Weighted cluster bounds for the depleted Kondo model on the square lattice at n = 3/2

Spin-½ electrons move on an infinite two-dimensional lattice with sites A and B in each cell. Each site i of kind B also has a localized spin ½, labelled i′. Each cell's bonds, with the far end's cell offset in brackets, are A–B, B–A(1,0), B–A(0,1), B–A(1,1). Each site has four bonds.

  H = −Σ_bonds t T_ij + Σ_sites J_K S_i·S_i′,

with T_ij = Σ_σ (c†_iσ c_jσ + h.c.), n_i = n_i↑ + n_i↓ and S_i the spin at i. Here t = 1; J_K = 0 on A; J_K = 1.5 on B. There are n = 3/2 electrons per site, or 3 per cell, and e is the ground-state energy per site. How well do clusters of 2 to 6 sites, and stars, bound e from below?

Bounds are rounded outwards (lower ones down, upper ones up), and levels are rounded down unless marked “about”. Unless stated otherwise, gaps and percentages come from the printed numbers.

Single bonds. Sharing each site's terms equally among its bonds writes H as a sum of two-site operators h.
  4 per cell (1 = A, 2 = B): h = −T_12 + 0.375 S_2·S_2′. With N = 0 to 4 electrons the lowest levels are 0, −1.1505, −2.0073, −1.1505 and 0.
A bond holds N = 3 on average, and that level lies on the levels' lower convex hull, so e ≥ 2 × [−1.1505] = −2.3010.

Stars. Give each site its own terms, with μ = 1.2, and half of each of its bonds. Its neighbours then enter through a single orbital 2, with hopping ½√(Σt²).
  A: Σt² = 4 × 1², so h = −T_12 − 1.2 n_1, with lowest levels 0, −0.6 − 0.2√34 ≥ −1.7662, −1.2 − 0.4√34 ≥ −3.5324, −1.8 − 0.2√34 ≥ −2.9662 and −2.4 for N = 0 to 4.
  B: Σt² = 4 × 1², so h = −T_12 + 1.5 S_1·S_1′ − 1.2 n_1, with lowest levels 0, −2.6960, −3.6293, −3.3633 and −2.4 for N = 0 to 4.
So e ≥ [−3.5324 − 3.6293 + 1.2 × 3]/2 ≥ −1.7809.

Upper bounds come from trial states. Uncorrelated sites, filled at random so as to minimize just the on-site terms, have energy −0.5625. A Fermi sea among frozen local spins (a net spin of 0.05 per site) gives e ≤ −1.3259. Separate strips holding 3/4 of the bonds, in matrix-product states of bond dimension 50, give e ≤ −1.2414. A gap is the distance from a lower bound to −1.3259, relative to the energy −0.5625 + 1.3259 = 0.7634 gained over the uncorrelated sites.

Anderson's clusters. Averaging a ground state over the lattice's symmetries keeps its energy and gives equivalent terms equal means. So if a cluster operator h has the same total coefficient, for each type of term, as one cell of H − μ Σ n_i, then 2e − 3μ = ⟨h⟩, which is at least the lowest level λ of h over all sectors of particle number and Sᶻ. Each bound has its own best μ, and a cluster's means refer to a mixture of the lowest states of h with the right density. The table gives the lower bound on e when each total is shared equally, and when the shares are optimized. Sites are named by position, so B10 is site B of cell (1,0).
row | sites | shape | bonds | largest sector | equal weights | optimized | gap | seconds
(a) | A00 B00 A01 | path | 2 | 18 | −2.1253 | −2.1253 | 105% | <0.1
(b) | B00 A01 B01 A11 | 4-ring | 4 | 104 | −2.0361 | −2.0361 | 93% | <0.1
(c) | A00 B00 A01 A10 | star | 3 | 52 | −2.0265 | −2.0265 | 92% | <0.1
(d) | A00 B00 A01 B01 A11 | 4-ring, one dangling site | 5 | 325 | −1.8941 | −1.8562 | 69% | 0.2
(e) | A00 B00 A01 A10 A11 | star | 4 | 200 | −1.9121 | −1.9121 | 77% | <0.1
(f) | B00 A01 B01 A10 B10 A11 | two 4-rings | 7 | 2136 | −1.7786 | −1.6974 | 49% | 1
(g) | A00 B00 A01 B01 A10 A11 | 4-ring, two dangling sites | 6 | 1250 | −1.8395 | −1.7474 | 55% | 0.8
At equal size, optimized (c) beats (b) despite having fewer bonds.

Number the sites as listed, from 1. Row (d) has bonds 12 23 25 34 45. Its optimized weights, at μ = 1.9, round to
  h = −0.84 T_12 − 2.01(T_23 + T_25)/2 − 1.15(T_34 + T_45)/2 + 1.29 S_2·S_2′ + 0.21 S_4·S_4′ − 0.3 n_1 − 1.6(n_3 + n_5)/2 − 1.52 n_2 − 0.38 n_4.
With 0, 1, 2, … electrons the lowest levels are about 0.00, −3.51, −5.86, −6.93, −7.73, −8.53, −9.27, −9.412, −9.412, −8.80, −7.60. The proved minimum gives e ≥ [−9.4124 + 1.9 × 3]/2 = −1.8562.

Row (f) has bonds 12 14 16 23 36 45 56. In its certificate, at μ = 1.76, h is the sum over rows of the coefficient times the average of the operators.
operators | equal share | mean at equal shares (uncertified) | optimized coefficient, rounded
T_ij, total −4:
  T_12, T_14 | 2/7 | 0.71 | −1.33
  T_16 | 1/7 | 0.94 | −0.94
  T_23, T_45 | 2/7 | 0.92 | −0.57
  T_36, T_56 | 2/7 | 0.71 | −1.16
S_i·S_i′ on B, total 1.5:
  S_1·S_1′ | 1/3 | −0.13 | 1.5
  S_3·S_3′, S_5·S_5′ | 2/3 | −0.29 | 0
n_i on A, total −1.76:
  n_2, n_4 | 2/3 | 1.59 | −0.62
  n_6 | 1/3 | 1.52 | −1.14
n_i on B, total −1.76:
  n_1 | 1/3 | 1.45 | −1.25
  n_3, n_5 | 2/3 | 1.42 | −0.51
The levels are about 0.00, −3.20, −5.22, −6.56, −7.23, −7.80, −8.37, −8.679, −8.680, −8.677, −8.673, −8.18, −7.04. The proved minimum gives e ≥ [−8.6805 + 1.76 × 3]/2 ≥ −1.7003. A separate certificate, not shown, has less rounded coefficients, and its own minimum over all particle numbers gives −1.6974. Equal weights let ⟨T_16⟩ exceed ⟨T_36⟩ by 0.23, and the optimum brings both to about 0.76.

Reweighting (f) gains 0.0812, or 18% of its gap at equal weights. By the unrounded bounds of separate runs, reweighting only S_i·S_i′ gives 33% of that gain, only T_ij gives 23% and only n_i gives 2%. Reweighting all but S_i·S_i′ gives 50%, all but T_ij gives 44% and all but n_i gives 39%.

The gap 0.3715 of (f) splits among the terms of H by the difference of their uncertified means:
term | coefficient per site | mean in the bound | in the best trial state | part of the gap
T_ij | −2 | 0.7641 | 0.6498 | 0.229
S_i·S_i′ on B | 0.75 | −0.2256 | −0.0353 | 0.143

Result: −1.6974 ≤ e ≤ −1.3259, a gap of 49%. The lower bound comes from the separate certificate for row (f).